Certified bond orders and charges of the dication of pentamethylenepropane in the Pariser–Parr–Pople model

The neutral parent is C₈H₁₀, with the SMILES [CH2]C(=C)C(=C)C([CH2])=C. Its eight carbons, numbered in that order, have one π orbital each, and the seven bonds are 1–2–3, 4–5, 6–7, 2–4, 4–6 and 6–8. The Hamiltonian is H = −t Σ hᵢⱼ + U Σ nᵢ↑nᵢ↓ + Σ Vᵢⱼ(nᵢ − 1)(nⱼ − 1), where hᵢⱼ = Σσ (c†ᵢσ cⱼσ + h.c.) hops along a bond. Here t = 2.4 eV and U = 8 eV. The geometry is idealized as flat, with bonds of 1.4 Å and 120° angles; 1–2–4–5 and 2–4–6–7 are trans. The last sum has each pair of atoms once. At r Å apart, Vᵢⱼ is the screened form U/(2√(1 + 0.6117r²)) rounded to 0.01 eV, which at the shortest distances gives 2.70 eV at 1.40 Å, 1.87 eV at 2.42 Å and 1.66 eV at 2.80 Å.

Consider the lowest state of this finite lattice model with six π electrons and total spin S = Sᶻ = 0, or the equal mixture if there are several. We bound its expectation values of 11 local operators X, such as h₄₅, n₄, n₃↑n₃↓ and S₄·S₅. A bond's order is ⟨hᵢⱼ⟩/2.

Bounds are rounded outwards (lower ones down, upper ones up, after a tiny safety margin that can shift even round values). Ratios and percentages come from the printed numbers.

The Hückel levels are ±5.126, ±3.394, ±1.589 and 0 (twice) eV, so six free electrons close a shell below a gap of 1.589 eV. A Lanczos vector of spin 0 over 3136 determinants shows that the lowest singlet has ⟨H⟩ ≤ −14.1198 eV, against −12.7101 eV for the best determinant found, a correlation energy of 1.4097 eV. So that singlet's ⟨X⟩ lies between the least and greatest values over all moments that obey its ceiling on ⟨H⟩, make ⟨A†B⟩ a positive semidefinite matrix, and have ⟨A†Z⟩ = 0 for Z = Σnᵢ − 6 and the total Sᶻ and S⁺. They are also invariant under spin rotations and the symmetry (1↔8, 2↔6, 3↔7). A and B run over 1, cᵢσ, nᵢ, nᵢ↑nᵢ↓, cᵢ↑cᵢ↓ and the spins Sᵢ and the families below, together with adjoints, spin-rotated images and i ↔ j.

level | added | moments | ⟨H⟩ ≥ | room under the ceiling | room/correlation energy | seconds for all X
1 | nᵢ↓cᵢ↑ on the 8 atoms | 164 | −15.3893 | 1.2695 | 90% | 2.6
2 | c†c and cc on all 28 pairs (the D, Q and G conditions); Sᶻᵢcⱼ↑ + S⁻ᵢcⱼ↓ on the 7 bonds | 813 | −14.2333 | 0.1135 | 8.1% | 66
3 | nᵢcⱼ↑ on the 7 bonds; c†ⱼ↓cᵢ↑cᵢ↓ on the 7 bonds; Sᶻᵢcₖ↑ + S⁻ᵢcₖ↓ on the 9 pairs i, k two bonds apart | 1456 | −14.1679 | 0.0481 | 3.4% | 140
4 | stationarity conditions, ⟨[H, A†B]⟩ = 0, true of any eigenstate, for A and B of the form cᵢ↑ or nᵢ↓cᵢ↑ | 1497 | −14.1677 | 0.0479 | 3.4% | 150

Each end of each interval on ⟨X⟩ has its own verified certificate.

X | free electrons | level 1 | level 2 | level 3 | level 4 | symmetry-averaged trial state
h₁₂ | 1.317 | [0.62, 1.68] | [1.07, 1.38] | [1.138, 1.330] | [1.174, 1.291] | 1.247
h₂₃ | 1.317 | [0.61, 1.65] | [1.05, 1.34] | [1.112, 1.292] | [1.152, 1.249] | 1.209
h₂₄ | 0.715 | [0.17, 1.20] | [0.54, 0.87] | [0.591, 0.804] | [0.645, 0.750] | 0.688
h₄₅ | 1.726 | [0.51, 1.92] | [1.27, 1.70] | [1.390, 1.655] | [1.414, 1.626] | 1.548
h₄₅ − h₂₄ | 1.011 | [−0.53, 1.62] | [0.46, 1.12] | [0.615, 1.039] | [0.696, 0.952] | 0.860
n₃ | 0.500 | [0.19, 1.06] | [0.43, 0.70] | [0.477, 0.645] | [0.513, 0.613] | 0.559
n₄ | 1.000 | [0.37, 1.39] | [0.86, 1.14] | [0.925, 1.098] | [0.977, 1.035] | 1.017
n₃↑n₃↓ | 0.063 | [−0.001, 0.146] | [0.004, 0.045] | [0.0085, 0.0351] | [0.0130, 0.0281] | 0.0200
n₄↑n₄↓ | 0.250 | [−0.01, 0.47] | [0.100, 0.260] | [0.131, 0.237] | [0.152, 0.210] | 0.185
S₂·S₄ | −0.048 | [−0.60, 0.60] | [−0.128, −0.018] | [−0.103, −0.033] | [−0.100, −0.036] | −0.064
S₄·S₅ | −0.279 | [−0.69, 0.69] | [−0.481, −0.287] | [−0.456, −0.332] | [−0.446, −0.342] | −0.401

Level 2 proves that bond 4–5 has a higher order than 2–4, that the interaction lowers ⟨n₃↑n₃↓⟩, that the interaction lowers ⟨S₄·S₅⟩ and that atom 3 has a positive π charge. No level proves that atom 4 has a negative π charge, as in the trial state. Subtracting level 4's intervals of h₄₅ and h₂₄ would give [0.664, 0.981], 1.24 times as wide as bounding the difference itself. Stationarity narrows the intervals by 9% for S₂·S₄ up to 66% for n₄.

A worse trial state raises the ceiling. At level 3 the interval for h₂₄ then grows like this:

ceiling raised by | room | interval | width/√room
0 | 0.0481 | [0.591, 0.804] | 0.97
0.05 | 0.0981 | [0.543, 0.847] | 0.97
0.1 | 0.1481 | [0.506, 0.879] | 0.97
0.7 | 0.7481 | [0.251, 1.075] | 0.95

From the first row to the third, the width goes as the room to the power 0.50, near the ½ expected if the least energy at fixed ⟨X⟩ is quadratic in ⟨X⟩.